Bounds on the magnetization curve of the spin-1/2 Heisenberg antiferromagnet on the maple-leaf lattice, J = (1, 1/2, 3/4)

Spins 1/2 sit on the infinite maple-leaf lattice (3⁴.6). Its 2D cell has six sites (A1 to A6), and A4(0,−1) is A4 shifted by (0,−1) cells. Each cell's 15 bonds form three symmetry classes:
class 1, J₁ = 1: A1–A2, A1–A5, A2–A5, A3–A4, A3–A6, A4–A6 (making triangles)
class 2, J₂ = 1/2: A1–A4(0,−1), A2–A6, A3–A5(−1,0) (making dimers)
class 3, J₃ = 3/4: A1–A3(1,0), A1–A6(0,−1), A2–A3, A2–A4(0,−1), A4–A5(−1,0), A5–A6 (making hexagons)
H = Σ J Sᵢ·Sⱼ − h Σ Sᶻᵢ counts each bond once, with ħ = 1. Bound the ground-state energy per site e at every h ≥ 0, and the field h* at which all spins become polarized.

Decimal bounds and ranges are rounded outwards (lower ends down, upper ends up), the cone's coefficient of sin²θ up and its highest h down. Gaps and the trial energy's size come from the rounded bounds.

Let c₁, c₂, c₃ be the mean of ⟨S·S⟩ over each class, and m that of ⟨Sᶻ⟩. Then e = c₁ + (1/4)c₂ + (3/4)c₃ − hm. A piece with total spin T has Tᶻ ≤ T, so any rising line under its levels, plotted against T, is an operator inequality in Tᶻ. Averaged over the piece's symmetry copies, it holds for these means in any state. S₁, S₂, … are a piece's spins as listed, and a sum of spins shares its letter with its quantum number.

The bond A1–A2 has levels −3/4, 1/4 at T = 0, 1, so c₁ ≥ max[−3/4, 2m − 3/4].
The bond A1–A4(0,−1) likewise gives c₂ ≥ max[−3/4, 2m − 3/4].
The bond A1–A3(1,0) likewise gives c₃ ≥ max[−3/4, 2m − 3/4].
(a) On the triangle {A1, A5, A3(1,0)}, T = S₁+S₂+S₃ gives S₁·S₂ + S₁·S₃ + S₂·S₃ = (1/2)T(T+1) − 9/8. Its lowest level for each T is −3/4, 3/4 at T = 1/2, 3/2, and Tᶻ averages to 3m. So
  c₁ + c₂ + c₃ ≥ max[−3/4, (9/2)m − 3/2].
(b) The triangle {A1, A2, A5} has the levels of (a), and Tᶻ averages to 3m. So
  3c₁ ≥ max[−3/4, (9/2)m − 3/2].
(c) On the 5-site piece {A1, A6(0,−1), A5, A2, A3(1,0)}, K = S₄+S₅, L = S₃+K, M = S₂+L and T = S₁+M give 3S₁·M + S₃·K = (3/2)T(T+1) − (3/2)M(M+1) + (1/2)L(L+1) − (1/2)K(K+1) − 3/2. Its lowest level for each T is −4, −4, 7/2 at T = 1/2, 3/2, 5/2, and Tᶻ averages to 5m. So
  7c₁ + c₂ + 6c₃ ≥ max[−4, (75/2)m − 61/4].

Minimizing e under these, with c₁ ≤ 1/4, c₂ ≤ 1/4, c₃ ≤ 1/4 and |m| ≤ 1/2, gives a broken line:
h | optimal c₁, c₂, c₃ | optimal m | e ≥
0 to 9/10 | −1/4, −3/20, −7/20 | 1/6 | −11/20 − (1/6)h
9/10 to 13/4 | −43/188, −13/188, −73/188 | 17/94 | −101/188 − (17/94)h
above 13/4 | 1/4, 1/4, 1/4 | 1/2 | 1/2 − (1/2)h
As e is concave in h, and its slope is at least −1/2, only the corners need proof, each by a positive combination of the inequalities:
  h = 0: e = (3/20)(c₁ + c₂ + c₃) + (3/20)c₁ + (1/10)(7c₁ + c₂ + 6c₃) ≥ −9/80 − 3/80 − 2/5 = −11/20
  h = 9/10: e = (3/40)(2c₁ + 2c₂ + 2c₃ − 9m) + (3/40)(2c₁ − 3m) + (1/10)(7c₁ + c₂ + 6c₃) ≥ −9/40 − 3/40 − 2/5 = −7/10
  h = 13/4: e = (1/2)(c₃ − 2m) + (1/8)(2c₁ + 2c₂ + 2c₃ − 9m) + (3/8)(2c₁ − 3m) ≥ −3/8 − 3/8 − 3/8 = −9/8

Trial states give upper bounds. In the cone state the spins have azimuth 0° at A1, 120° at A2, 285° at A3, 165° at A4, 240° at A5, 45° at A6, advancing by 240° and 240° per cell along the axes, and one polar angle θ. So e ≤ −0.2899 sin²θ + (1/2) cos²θ − (1/2)h cos θ, which is least at cos θ ≈ 0.3165 h, up to 1.
State 1 has each class-1 triangle at its lowest level with T = Tᶻ = 1/2, shared equally by its sites: c₁ = −1/4, c₂ = 1/36, c₃ = 1/36 and m = 1/6, so e ≤ −2/9 − (1/6)h.
State 2 has all spins up: c₁ = 1/4, c₂ = 1/4, c₃ = 1/4 and m = 1/2, so e ≤ 1/2 − (1/2)h.

The pieces are added one at a time below. Gaps are relative to 0.289, the size of the trial energy at h = 0. The last column is what the inequalities allow once e is at most the trial energy, before that is rounded.
h | e ≥ from bonds | with (a) | with (b) | with (c) | e ≤ | gap | m over its saturated value
0 | −1.500 | −0.875 | −0.750 | −0.550 | −0.289 (cone) | 90% | ≤ 0.52
0.5 | −1.500 | −0.875 | −0.750 | −0.634 | −0.309 (cone) | 112% | ≤ 0.60
1 | −1.500 | −0.938 | −0.750 | −0.719 | −0.388 (state 1) | 115% | ≤ 0.66
1.5 | −1.500 | −1.000 | −0.834 | −0.809 | −0.472 (state 1) | 117% | ≤ 0.75
2 | −1.500 | −1.063 | −0.917 | −0.899 | −0.606 (cone) | 101% | 0.05 to 0.83
2.5 | −1.500 | −1.125 | −1.000 | −0.990 | −0.784 (cone) | 71% | 0.18 to 0.91
3 | −1.500 | −1.209 | −1.084 | −1.080 | −1.002 (cone) | 27% | 0.30 to 0.99

Above h = 13/4 the lower bound equals the polarized state's energy, so h* ≤ 13/4. The cone is lower than that state up to h = 3.159. So 3.159 ≤ h* ≤ 3.250.